Carrying a lower bound's operators from one molecule to another: 3 electrons in 4 orbitals of the radical [CH]=[SiH]C

The radical C₂H₅Si (SMILES [CH]=[SiH]C, with its heavy atoms numbered from the left). Bond lengths in Å: C1–Si 1.77. We keep 3 electrons in 4 localized ROHF/6-31G orbitals of the doublet, and freeze the other 28. Filled in the mean field: 1 = σ(C1–Si). Half filled: 2 = π(C1–Si). Empty: 3 = π*(C1–Si), 4 = σ*(C1–Si).

Let a_p and b_p remove an up and a down electron from orbital p, and E_pq = a_p†a_q + b_p†b_q. Then H = Σ h_pq E_pq + ½ Σ (pq|rs) (E_pq E_rs − δ_qr E_ps) is defined by these rounded integrals, with h_pq = h_qp and (pq|rs) = (qp|rs) = (rs|pq). Any others are set to zero. That can drop small repulsion integrals, apart from their mean field, which we add to h. With that and the rounding, this H is only a model of the active space. Energies are in millihartree.
h11 = −1637, h22 = −1075, h33 = −918, h44 = −809, h14 = −99, h23 = −116
(11|11) = 584, (11|22) = 394, (11|33) = 404, (11|44) = 502, (22|22) = 348, (22|33) = 361, (22|44) = 369, (33|33) = 397, (33|44) = 395, (44|44) = 474
(12|12) = 47, (13|13) = 20, (14|14) = 113, (23|23) = 115, (24|24) = 21, (34|34) = 28
(11|14) = 66, (11|23) = 61, (22|14) = 29, (22|23) = 42, (33|14) = 55, (33|23) = 67, (44|14) = 75, (44|23) = 62
(12|13) = 6, (12|24) = −7, (12|34) = 32, (13|24) = 18, (13|34) = 6, (14|23) = 86

E₀ is the lowest energy of this finite-basis H for 3 electrons with total spin 1/2. ⟨H⟩ is linear in the moments γ_pq = ⟨E_pq⟩ and Γ(pq|rs) = ⟨E_pq E_rs⟩ − δ_qr γ_ps, the spin-free one- and two-electron reduced density matrices (RDMs). As H is real, we can take the state to be real, with γ_pq = γ_qp and Γ(pq|rs) = Γ(rs|pq) = Γ(qp|sr). Minimizing ⟨H⟩ over all values of the moments that meet a chosen set of necessary conditions is a semidefinite program, and gives a lower bound (the variational 2-RDM method, or bootstrap).

Our operators are the excitations E_pq, the triplet excitations M_pq = √6 b_p†a_q, the singlet pairs S_pq = b_q a_p + b_p a_q, the triplet pairs T_pq = √6 a_q a_p, the hole pairs S† and T†, and c_p = √2 a_p and c†. The square roots only clear fractions. Averaging a state over all directions of its spin leaves γ and Γ unchanged, so we always do so, for trial states too. Then γ and Γ determine the averages of our operators' products. Normal ordering gives
⟨E_pq†E_rs⟩ = δ_pr γ_qs + Γ(qp|rs)
⟨M_pq†M_rs⟩ = 3δ_pr γ_qs − Γ(qp|rs) − 2Γ(qs|rp)
⟨S_pq†S_rs⟩ = Γ(pr|qs) + Γ(ps|qr)
⟨T_pq†T_rs⟩ = Γ(pr|qs) − Γ(ps|qr)
For holes, add 2δ_pq w_rs + 2δ_rs w_pq − δ_ps w_rq − δ_rq w_ps to each Γ(pq|rs), where w = δ − γ.

The N-representability conditions that we impose are:
- Sum rules, two for the number of electrons and one for the total spin: Σ γ_pp = 3, Σ_r Γ(pq|rr) = 2γ_pq and Σ Γ(pq|qp) = 0.
- Box bounds: 0 ≤ γ_pp ≤ 2, 0 ≤ Γ(pp|qq) ≤ 4, and any other γ is within ±1 and Γ within ±2.
- ⟨A†A⟩ ≥ 0 for each single operator A above.
- The square O†O has ⟨O†O⟩ ≥ 0 for every real combination O of the operators in a chosen basis, so that their moment matrix ⟨A†B⟩ is positive semidefinite. It has a block for each type of operator, and the constant 1 counts as type E. Complete blocks give the P (S, T), Q (S†, T†) and G (E, M) conditions.

This H is small enough to diagonalize, so we do that first. To make a trial state, we take the main kets of the exact lowest state, and optimize and round their amplitudes. This trial state, which we don't normalize, gives an upper bound. In its kets, pq creates the singlet pair a_p†b_q† + a_q†b_p†, pp creates a_p†b_p†, and a lone p creates a_p†.
ψ = 100|11 2⟩ − 7|44 2⟩ − 6|14 3⟩ − 2|33 2⟩ + 2|34 1⟩
Its energy is U ≈ −3043.050, and its correlation energy, counted from its first ket, is 19.1. The orbitals hold 1.98, 0.99, 0.01 and 0.02 electrons. By the gap we mean U minus the lower bound, and by a gain or loss a rise or fall of the lower bound. We also solve with complete blocks beforehand, and use that bound and E₀ to judge our progress and decide when to stop.

We start with these operators in the basis:
Complete blocks: S†, T†
The bound is then −3419.

At each step we look for single operators or small groups that would rule out the current minimizer, and shortlist them, mainly by cheap estimates that use ψ. We try each candidate by solving again, and keep the one that raises the bound most per operator. Those that we show or work through are picked afterwards: the winner, and a sample that favours large gains and violations. Choices are made before rounding, and ties or very near ties are broken arbitrarily. Gains, losses and computed bounds follow from the rounded gaps, so a very small gain or loss shows as zero. Moments, matrix entries, weights and other diagnostics are each rounded from unrounded values, so they can disagree in the last digits, or show as zero when small. Numbers are computed in floating point unless they are called proved. Proved bounds are rounded outwards, and the windows between them come from the printed numbers, as do percentages. By the minimizer we mean the optimal moments, taken near their analytic centre if they aren't unique.

The dual solution is a certificate: it writes ⟨H⟩ as the bound plus nonnegative terms, such as weighted squares. A term's slack is its value in ψ, so the slacks add up to the gap and show where the bound, or ψ, falls short. In a tight certificate, an operator's square can therefore have a large weight only if the operator nearly annihilates ψ. A certificate's split into squares isn't unique, so squares that we quote in different places can come from different splits. If a square averages to −v at the minimizer, forcing it up to zero should raise the bound by about kv²/2, where k is its stiffness. A new operator often gains more than that, since it allows other squares too. One extra solve gives the stiffness of every square: 1/k = gᵀ(∇²Φ)⁻¹g, where g is the gradient of that average with respect to the independent moments, and Φ = −μ Σ log det is the interior-point solver's barrier, summed over the blocks and scalar inequalities, at the central path's point with μ = gap/200.

Step 1. The gap is 376. We try 22 candidates, and show 7.
Slack in each block or other part of the certificate, leaving out any that rounds to zero: box bounds 1, single operators 2, S† 238, T† 135.
The off-diagonal moments that lower the minimizer's energy most, relative to ψ, are γ23 = 0.84 (0.00 in ψ; coefficient −232 in ⟨H⟩, counting every term with this moment), Γ(14|23) = −1.23 (−0.14 in ψ; coefficient 172 in ⟨H⟩), Γ(14|32) = −0.77 (0.01 in ψ; coefficient 172 in ⟨H⟩) and Γ(14|44) = −0.82 (0.00 in ψ; coefficient 150 in ⟨H⟩).
add | lowest eigenvector of the enlarged matrix | eigenvalue −v | eigenvector's square in ψ | k | kv²/2 | gain
E14, E22, E23, E32 | 0.6 E23 − 0.5 E22 + 0.5 E32 + 0.4 E14 | −2.5 | 0.42 | 150 | 469 | 230
E14, E23, E32, E44 | 0.6 E14 + 0.5 E44 + 0.5 E23 + 0.5 E32 | −2.3 | 0.16 | 190 | 503 | 230
E14, E32, E44 | 0.6 E14 + 0.6 E44 + 0.5 E32 | −1.6 | 0.19 | 230 | 294 | 116
M14, M44 | 0.7 M14 − 0.7 M44 | −2.1 | 0.03 | 36 | 79 | 47
M34, M43 | 0.7 M34 − 0.7 M43 | −4.7 | 0.04 | 12 | 133 | 34
T12, T13, T24 | 0.8 T13 − 0.5 T24 − 0.4 T12 | −1.6 | 0.50 | 380 | 486 | 70
T12, T13, T34 | 0.7 T13 − 0.6 T12 + 0.5 T34 | −1.7 | 0.81 | 170 | 246 | 58
We keep E14, E22, E23 and E32.

In tables, O combines the new operators, and perhaps some already in the basis, so that its square has a negative average at the minimizer.

Steps 2 to 15, showing only what we keep:
step | gap | add | O | ⟨O†O⟩ | in ψ | gain
2 | 145.8 | E44 | E23 − E44 | −1.8 | 0.04 | 25.6
3 | 120.2 | E12, E34, E43 | E34 + E43 + 0.4 E12 | −4.4 | 0.03 | 60.7
4 | 59.5 | E41 | E14 + 0.2 E32 + 0.2 E41 | −0.055 | 0.039 | 13.4
5 | 46.1 | E33 | E23 + E33 + 0.5 E32 | −0.49 | 0.27 | 7.6
6 | 38.5 | S22, S33 | S22 + S33 | −1.0 | <0.01 | 12.7
7 | 25.75 | S44 | S22 + S44 | −1.5 | 0.02 | 5.43
8 | 20.32 | S11 | S44 + 0.1 S11 | −0.049 | 0.0035 | 2.67
9 | 17.65 | E24 | E24 + E34 | −2.7 | 0.03 | 1.95
10 | 15.70 | E13 | E13 + E24 | −0.34 | 0.016 | 7.19
11 | 8.51 | S12, S34 | S34 + 0.3 S12 | −0.089 | 0.039 | 4.03
12 | 4.48 | S24 | S24 − 0.1 S12 | −0.011 | 0.015 | 0.56
13 | 3.92 | 1 | E23 − 0.6 E22 + 0.07 E41 + 0.55 | −0.0089 | 0.0067 | 0.48
14 | 3.44 | E31 | E13 + 0.04 E31 | −0.0030 | 0.0024 | 0.34
15 | 3.10 | E42 | E12 + 0.2 E34 + 0.2 E43 − 0.05 E42 | −0.0024 | 0.0056 | 0.20

With 22 operators added, the gap is 2.901. We stop here, and accept this gap against the 1.501 that complete blocks would leave. We try removing each operator in turn, and drop 11 that add little. We keep these, with a gap of 2.903:
Block E: all but E11, E21 and E44
Block S: all but S13, S14 and S23
Block S†: all but S12†, S13†, S24† and S34†

The sum-of-squares certificate for the conditions that we chose, rounded to rational numbers and verified in exact arithmetic, proves E₀ ≥ −3045.953. These are some of its main squares:
weight | operator | slack
352 | E14 + 0.23 E23 + 0.14 E32 − 0.11 E22 + … | 0.31
174 | E23 + 0.08 E33 + 0.07 E41 − 0.03 E22 + … | 0.21
130 | S34 + 0.14 S12 + … | 0.18
91 | S44 + 0.08 S11 + 0.05 S22 + 0.04 S33 | 0.06
To see why E14 and E32 go together, note that E14|14 3⟩ = 2 E32|11 2⟩ and E14|34 1⟩ = −E32|11 2⟩. In ψ, |14 3⟩, |34 1⟩ and |11 2⟩ have amplitudes −6, 2 and 100, so they cancel in E14 + 0.14 E32. Its square averages to 0.010 in ψ, against 0.029 for E14 alone.
Note that E23|14 3⟩ = E41|11 2⟩. These kets have amplitudes −6 and 100 in ψ, so they cancel in E23 + 0.06 E41. Its square averages to 0.0013 in ψ, against 0.011 for E23 alone.
Note that S34|14 3⟩ = S12|11 2⟩ and S34|34 1⟩ = −2 S12|11 2⟩. In ψ, |14 3⟩, |34 1⟩ and |11 2⟩ have amplitudes −6, 2 and 100, so they cancel in S34 + 0.1 S12. Its square averages to 0 in ψ, against 0.010 for S34 alone.

With the trial state, we have proved −3045.953 ≤ E₀ ≤ −3043.050, a window of 2.903, or 15% of ψ's correlation energy. Our earlier diagonalization gave E₀ ≈ −3043.241, so the lower bound is off by 2.712 and the upper by 0.191.

The next molecule: The radical C₂H₆B (SMILES [CH2]BC, with its heavy atoms numbered from the left). Bond lengths in Å: C1–B 1.50. We keep 3 electrons in 4 localized ROHF/6-31G orbitals of the doublet, and freeze the other 20. Filled in the mean field: 1 = σ(C1–B). Half filled: 2 = π(C1–B). Empty: 3 = π*(C1–B), 4 = σ*(C1–B). We choose molecules whose active orbitals, when localized, have the same pattern of σ and π bonds, if any. We number each one's orbitals to match the last as well as we can, by their integrals and mean-field density, and carry each operator over by those numbers. H now has these integrals:
h11 = −1850, h22 = −1300, h33 = −900, h44 = −759, h14 = −132, h23 = −59
(11|11) = 686, (11|22) = 486, (11|33) = 430, (11|44) = 596, (22|22) = 492, (22|33) = 347, (22|44) = 444, (33|33) = 458, (33|44) = 440, (44|44) = 567
(12|12) = 56, (13|13) = 21, (14|14) = 127, (23|23) = 61, (24|24) = 22, (34|34) = 36
(11|14) = 57, (11|23) = 28, (22|14) = 85, (22|23) = 78, (33|14) = −43, (33|23) = −38, (44|14) = 29, (44|23) = 14
(12|13) = −4, (12|24) = 18, (12|34) = 32, (13|24) = 16, (13|34) = −18, (14|23) = 66

As before, we first diagonalize H, solve with complete blocks, and make a trial state:
ψ = 200|11 2⟩ − 12|44 2⟩ − 6|14 3⟩ − 5|11 3⟩ + 3|24 1⟩ − 3|33 2⟩ + 3|34 1⟩
Its energy is U ≈ −3411.463, and its correlation energy, counted from its first ket, is 13.5. The orbitals hold 1.99, 1.00, 0.00 and 0.01 electrons.

With the same 27 operators, the bound is −3414.68 and the gap is 3.22. This is what removing some of them would lose, for the last H and for this one:
operator | loss before | loss now
E23 | 225.0 | 206.1
E33 | 18.72 | 170.7
S44 | 4.61 | 4.27
S22† | 8.73 | 11.58
S33† | 0.20 | 0.22
S44† | 1.33 | 1.53

Step 1. The gap is 3.22. We try 22 candidates, and show 10.
(a) The minimizer has Γ(11|23) = −0.066 (−0.049 in ψ; coefficient 56 in ⟨H⟩). For A = S12† and B = S13†,
⟨A†A⟩ = 2 − γ11 − γ22 + Γ(11|22) + Γ(12|21) = 0.008
⟨A†B⟩ = −γ23 + Γ(11|23) + Γ(12|31) = −0.019, ⟨B†B⟩ = 2 − γ11 − γ33 + Γ(11|33) + Γ(13|31) = 0.012
So O = A + 0.9B has ⟨O†O⟩ = −0.016, against 0.011 in ψ.
Adding S12† and S13† would give the enlarged matrix the lowest eigenvalue −0.0087, whose eigenvector's square has stiffness 9000, which suggests a gain of 0.34. They gain 0.16, though neither helps alone.
(b) The minimizer has Γ(11|23) = −0.066 (−0.049 in ψ; coefficient 56 in ⟨H⟩). For A = E23, B = E11, C = E41 and D = 1,
⟨A†A⟩ = γ33 + Γ(23|32) = 0.0051
⟨A†B⟩ = Γ(11|23) = −0.0658, ⟨B†B⟩ = γ11 + Γ(11|11) = 3.963
⟨A†C⟩ = Γ(14|23) = −0.086, ⟨B†C⟩ = Γ(11|14) = −0.01, ⟨C†C⟩ = γ11 + Γ(14|41) = 1.99
⟨A†D⟩ = γ23 = −0.0240, ⟨B†D⟩ = γ11 = 1.983, ⟨C†D⟩ = γ14 = −0.01, ⟨D†D⟩ = 1
So O = A + 0.3B + 0.04C − 0.6D has ⟨O†O⟩ = −0.0062, against 0.0026 in ψ.
Adding E11 would give eigenvalue −0.0065 and stiffness 11000, so we expect 0.23. It gains 0.32.
(c) The minimizer has Γ(11|23) = −0.066 (−0.049 in ψ; coefficient 56 in ⟨H⟩). For A = M13 and B = M12,
⟨A†A⟩ = 3γ33 − 2Γ(11|33) − Γ(13|31) = 0.010
⟨A†B⟩ = 3γ23 − 2Γ(11|23) − Γ(12|31) = 0.036, ⟨B†B⟩ = 3γ22 − 2Γ(11|22) − Γ(12|21) = 0.022
So O = A − 0.9B has ⟨O†O⟩ = −0.037, against 0.014 in ψ.
Adding M12 and M13 would give eigenvalue −0.021 and stiffness 2200, so we expect 0.49. They gain 0.22.
Gains from other candidates: E44 → 0.32; M12, M13 and M42 → 0.32; M13 and M43 → 0.05; S13 → 0.31; S14 → 0.16; S12†, S13† and S34† → 0.22; T24 and T34 → 0.29.
We keep E11, which counts the electrons in σ(C1–B).

Step 2. The gap is 2.896. We try 17 candidates, and show 8.
Slack by part: single operators 0.43, E 1.48, S 0.86, S† 0.13.
Terms with most slack, taking at most one from each block: the square of E12 + 0.16 E13 + 0.16 E34 + 0.15 E43 + … with weight 170 has 0.7; the square of S24 + 0.26 S34 + 0.08 S12 with weight 133 has 0.6; the square of T14 with weight 220 has 0.30.
(a) The minimizer has Γ(12|43) = −0.004 (−0.001 in ψ; coefficient 64 in ⟨H⟩). For A = T14 and B = T23,
⟨A†A⟩ = Γ(11|44) − Γ(14|41) = 0
⟨A†B⟩ = Γ(12|43) − Γ(13|42) = −0.0050, ⟨B†B⟩ = Γ(22|33) − Γ(23|32) = 0
So O = A + B has ⟨O†O⟩ = −0.010, against 0.0007 in ψ.
Adding T14 and T23 would give eigenvalue −0.0050 and stiffness 7300, so we expect 0.091. They gain 0.081.
(b) The minimizer has Γ(12|34) = −0.0015 (−0.0032 in ψ; coefficient 64 in ⟨H⟩) and Γ(24|42) = −0.008 (−0.003 in ψ; coefficient 22 in ⟨H⟩). For A = S13 and B = S24,
⟨A†A⟩ = Γ(11|33) + Γ(13|31) = 0
⟨A†B⟩ = Γ(12|34) + Γ(14|32) = 0.0049, ⟨B†B⟩ = Γ(22|44) + Γ(24|42) = 0.003
So O = A − 0.7B has ⟨O†O⟩ = −0.0054, against 0.00074 in ψ.
Adding S13 would give eigenvalue −0.0038 and stiffness 17000, so we expect 0.12. It gains 0.228.
(c) The minimizer has Γ(24|34) = 0.007 (0.000 in ψ; coefficient 0 in ⟨H⟩). For A = M43 and B = M24,
⟨A†A⟩ = 3γ33 − 2Γ(33|44) − Γ(34|43) = 0.001
⟨A†B⟩ = −3Γ(24|34) = −0.021, ⟨B†B⟩ = 3γ44 − 2Γ(22|44) − Γ(24|42) = 0.028
So O = A + 0.5B has ⟨O†O⟩ = −0.013, against 0.011 in ψ.
Adding M24 and M43 would give eigenvalue −0.011 and stiffness 230, so we expect 0.014. They gain 0.017. The new minimizer satisfies this square mainly by moving Γ(24|34) from 0.0070 to 0.0014.
Gains from other candidates: E21 → 0.011; M12 and M43 → 0.078; M13 and M43 → 0.012; S14 → 0.078; S23 → 0.126.
We keep S13, which takes a singlet pair from σ(C1–B) and π*(C1–B). Since S13 takes an electron from the nearly empty π*(C1–B), it nearly annihilates ψ, and its square averages to only 0.0008 there. The new certificate has S13 in the square of S24 − 0.36 S13 + 0.11 S34 + 0.06 S12, with weight 143, and its cross terms with S13 supply −6.2 of the coefficient −8 of Γ(12|31) in ⟨H⟩.

With 2 operators added, the gap is 2.668. We stop here, and accept this gap against the 1.433 that complete blocks would leave. We try removing each operator in turn, and drop S14†, which adds little. The gap is then 2.721.

The sum-of-squares certificate for the conditions that we chose, rounded to rational numbers and verified in exact arithmetic, proves E₀ ≥ −3414.185. These are some of its main squares:
weight | operator | slack
464 | E14 + 0.24 E23 − 0.12 E33 − 0.19 + … | 0.33
158 | S34 + 0.09 S12 − 0.07 S13 − 0.04 S24 | 0.16
121 | S44 + 0.07 S11 + 0.03 S22 + … | 0.06
63 | S11† + 0.21 S22† + 0.07 S44† + 0.03 S33† + … | 0.11
Since E14 takes an electron from the nearly empty σ*(C1–B), it nearly annihilates ψ, and its square averages to only 0.013 there.

With the trial state, we have proved −3414.185 ≤ E₀ ≤ −3411.463, a window of 2.722, or 20% of ψ's correlation energy. Our earlier diagonalization gave E₀ ≈ −3411.605, so the lower bound is off by 2.580 and the upper by 0.142.

The next molecule: C₅H₈⁺, the radical cation of methylenecyclobutane (SMILES C=C1CCC1, with its heavy atoms numbered from the left). Bond lengths in Å: C1–C2 1.35; C2–C5 1.48. We keep 3 electrons in 4 localized ROHF/6-31G orbitals of the doublet, and freeze the other 34. Filled in the mean field: 1 = σ(C2–C5). Half filled: 2 = π(C1–C2). Empty: 3 = π*(C1–C2), 4 = σ*(C2–C5). H now has these integrals:
h11 = −2026, h22 = −1316, h33 = −1182, h44 = −1014, h12 = −5, h13 = −7, h14 = −82, h23 = 193, h24 = 4, h34 = 4
(11|11) = 706, (11|22) = 332, (11|33) = 439, (11|44) = 639, (22|22) = 445, (22|33) = 436, (22|44) = 321, (33|33) = 507, (33|44) = 423, (44|44) = 634
(12|12) = 10, (13|13) = 27, (14|14) = 154, (23|23) = 123, (24|24) = 8, (34|34) = 24
(11|12) = 10, (11|13) = 6, (11|14) = 24, (11|23) = −104, (11|24) = −4, (22|12) = −5, (22|13) = −2, (22|14) = 62, (22|23) = 49, (22|24) = 4, (33|12) = −2, (33|13) = 2, (33|14) = 99, (33|23) = −34, (33|24) = 4, (44|12) = 10, (44|13) = 4, (44|14) = −6, (44|23) = −98, (44|24) = −4, (44|34) = −2
(12|13) = −15, (12|14) = −4, (12|23) = −5, (12|24) = 7, (12|34) = −13, (13|23) = −4, (13|24) = −13, (13|34) = 24, (14|23) = −29, (14|24) = 6, (23|24) = 2, (23|34) = 2, (24|34) = −13

As before, we first diagonalize H, solve with complete blocks, and make a trial state:
ψ = 500|11 2⟩ − 39|44 2⟩ − 9|33 2⟩ − 6|22 3⟩ − 6|34 1⟩ + 4|14 3⟩ + 4|24 1⟩ − 2|23 1⟩
Its energy is U ≈ −4021.804, and its correlation energy, counted from its first ket, is 13.8. The orbitals hold 1.99, 1.00, 0.00 and 0.01 electrons.

With the same 28 operators, the bound is −4024.686 and the gap is 2.882. This is what removing some of them would lose, for the last H and for this one:
operator | loss before | loss now
E14 | 33.9 | 53.9
E22 | 40.8 | 125.9
E31 | 0.264 | 0.34
E33 | 3.20 | 52.4
S12 | 3.49 | 1.24
S22 | 3.90 | 12.98
S24 | 1.15 | 0.63
S33 | 3.12 | 12.88
S33† | 0.239 | 0.47

Step 1. The gap is 2.882. We try 22 candidates, and show 10.
Terms with most slack: the square of E12 − 0.44 E43 − 0.36 E13 − 0.18 E34 + … with weight 87 has 0.8; the square of S24 − 0.31 S34 + 0.3 S13 − 0.12 S33 + … with weight 76 has 0.7; the square of S11† + 0.09 S44† − 0.05 S23† + … with weight 124 has 0.18.
(a) The minimizer has Γ(12|43) = 0.0042 (0.0007 in ψ; coefficient −26 in ⟨H⟩). For A = T14 and B = T23,
⟨A†A⟩ = Γ(11|44) − Γ(14|41) = 0
⟨A†B⟩ = Γ(12|43) − Γ(13|42) = 0.0046, ⟨B†B⟩ = Γ(22|33) − Γ(23|32) = 0
So O = A − B has ⟨O†O⟩ = −0.0092, against 0.00015 in ψ.
Adding T14 and T23 would give eigenvalue −0.0046 and stiffness 6600, so we expect 0.070. They gain 0.080.
(b) The minimizer has Γ(33|44) = 0.0024 (0.0006 in ψ) and Γ(34|34) = 0.0041 (0.0028 in ψ; coefficient 24 in ⟨H⟩). For A = M43 and B = M34,
⟨A†A⟩ = 3γ33 − 2Γ(33|44) − Γ(34|43) = 0.0003
⟨A†B⟩ = −3Γ(34|34) = −0.0124, ⟨B†B⟩ = 3γ44 − 2Γ(33|44) − Γ(34|43) = 0.041
So O = A + 0.3B has ⟨O†O⟩ = −0.0035, against 0.00094 in ψ.
Adding M34 and M43 would give eigenvalue −0.0032 and stiffness 5000, so we expect 0.026. They gain 0.070.
(c) The minimizer has Γ(24|34) = 0.0030 (−0.001 in ψ; coefficient −26 in ⟨H⟩), Γ(14|14) = −0.172 (−0.155 in ψ; coefficient 154 in ⟨H⟩), Γ(12|13) = 0.026 (0.012 in ψ; coefficient −30 in ⟨H⟩), Γ(11|11) = 1.98, Γ(22|33) = 0, Γ(23|32) = 0 and Γ(44|44) = 0.015. For O = S23 − S44 − 0.1 S11,
⟨O†O⟩ = [Γ(22|33) + Γ(23|32)] + 2Γ(44|44) + 0.02Γ(11|11) − 4Γ(24|34) − 0.4Γ(12|13) + 0.4Γ(14|14) = 0.000 + 0.030 + 0.040 − 0.012 − 0.010 − 0.069 = −0.021, against 0.0014 in ψ.
Adding S23 would give eigenvalue −0.016 and stiffness 3200, so we expect 0.41. It gains 0.540.
Gains from other candidates: E21 → 0.311; M13, M22 and M31 → 0.027; M33 and M44 → 0.185; S14 → 0.088; S14† → 0.014; S24† → 0.087; T13 and T24 → 0.037.
We keep S23, which takes a singlet pair from π(C1–C2) and π*(C1–C2). The new certificate has S23 in the square of S23 + 0.39 S22 + 0.19 S33 − 0.03 S12 + …, with weight 142, and its cross terms with S23 supply −7.7 of the coefficient −10 of Γ(12|23) in ⟨H⟩.

Step 2. The gap is 2.342. We try 22 candidates, and show 10.
add | eigenvector | −v | in ψ | k | kv²/2 | gain
E21 | 0.7 E14 − 0.5 E24 + 0.4 E13 − 0.06 E21 + … | −0.0028 | 0.0042 | 28000 | 0.11 | 0.178
M23, M43 | 0.9 M43 + 0.4 M23 | −0.0014 | 0.0024 | 16000 | 0.016 | 0.035
M33, M44 | 0.7 M33 + 0.7 M44 | −0.0038 | 0.00084 | 23000 | 0.17 | 0.261
M34, M43 | M43 + 0.3 M34 | −0.0033 | 0.00078 | 21000 | 0.11 | 0.166
M43, M44 | 0.8 M43 − 0.6 M44 | −0.0043 | 0.0027 | 520 | 0.005 | 0.011
S14 | 0.7 S14 + 0.5 S33 − 0.4 S23 − 0.2 S24 + … | −0.0060 | 0.00054 | 5600 | 0.10 | 0.145
S24† | S11† + 0.08 S44† − 0.08 S22† − 0.07 S24† + … | −0.0044 | 0.0050 | 3800 | 0.037 | 0.100
T13, T14, T23 | 0.7 T14 − 0.6 T23 − 0.3 T13 | −0.0063 | 0.00013 | 3900 | 0.077 | 0.140
T14, T23 | 0.7 T14 − 0.7 T23 | −0.0058 | 0.00008 | 7500 | 0.13 | 0.136
T23, T34 | 0.7 T23 + 0.7 T34 | −0.0018 | 0.00079 | 9500 | 0.015 | 0.029
We keep E21, which moves an electron from σ(C2–C5) to π(C1–C2).

Steps 3 to 6, showing only what we keep:
step | gap | add | O | ⟨O†O⟩ | in ψ | gain
3 | 2.164 | M33, M44 | M33 + M44 | −0.0084 | 0.0017 | 0.283
4 | 1.881 | S14 | S14 + 0.9 S33 | −0.0080 | 0.0024 | 0.199
5 | 1.682 | M11 | M11 + 0.5 M44 | −0.0011 | 0.0019 | 0.068
6 | 1.614 | T14, T23 | T14 − T23 | −0.0092 | 0.00015 | 0.176

With 8 operators added, the gap is 1.438. We stop here, and accept this gap against the 0.674 that complete blocks would leave. We try removing each operator in turn, and drop E11, which adds little. The gap is then 1.455.

The sum-of-squares certificate for the conditions that we chose, rounded to rational numbers and verified in exact arithmetic, proves E₀ ≥ −4023.260. These are some of its main squares:
weight | operator | slack
487 | E14 − 0.13 E23 + 0.08 E41 + 0.07 E22 + … | 0.08
132 | S44 + 0.2 S33 − 0.12 S14 + 0.12 S22 + … | 0.03
95 | E43 + 0.57 E24 − 0.51 E12 − 0.45 E13 + … | 0.32
71 | S11† + 0.08 S44† + 0.04 S22† − 0.03 S23† + … | 0.01
Note that E14|44 2⟩ = E41|11 2⟩. These kets have amplitudes −39 and 500 in ψ, so they cancel in E14 + 0.078 E41. Its square averages to 0.00085 in ψ, against 0.013 for E14 alone.

With the trial state, we have proved −4023.260 ≤ E₀ ≤ −4021.804, a window of 1.456, or 11% of ψ's correlation energy. Our earlier diagonalization gave E₀ ≈ −4021.894, so the lower bound is off by 1.366 and the upper by 0.090.

Here is a summary, with the gap that each H has if we give it the final basis, or complete blocks:
molecule | gap at first | added | dropped | kept | gap then | with the final basis | with complete blocks
1 | 376 | 22 | 11 | 27 | 2.903 | 1.945 | 1.501
2 | 3.22 | 2 | 1 | 28 | 2.721 | 2.186 | 1.433
3 | 2.882 | 8 | 1 | 35 | 1.455 | 1.455 | 0.674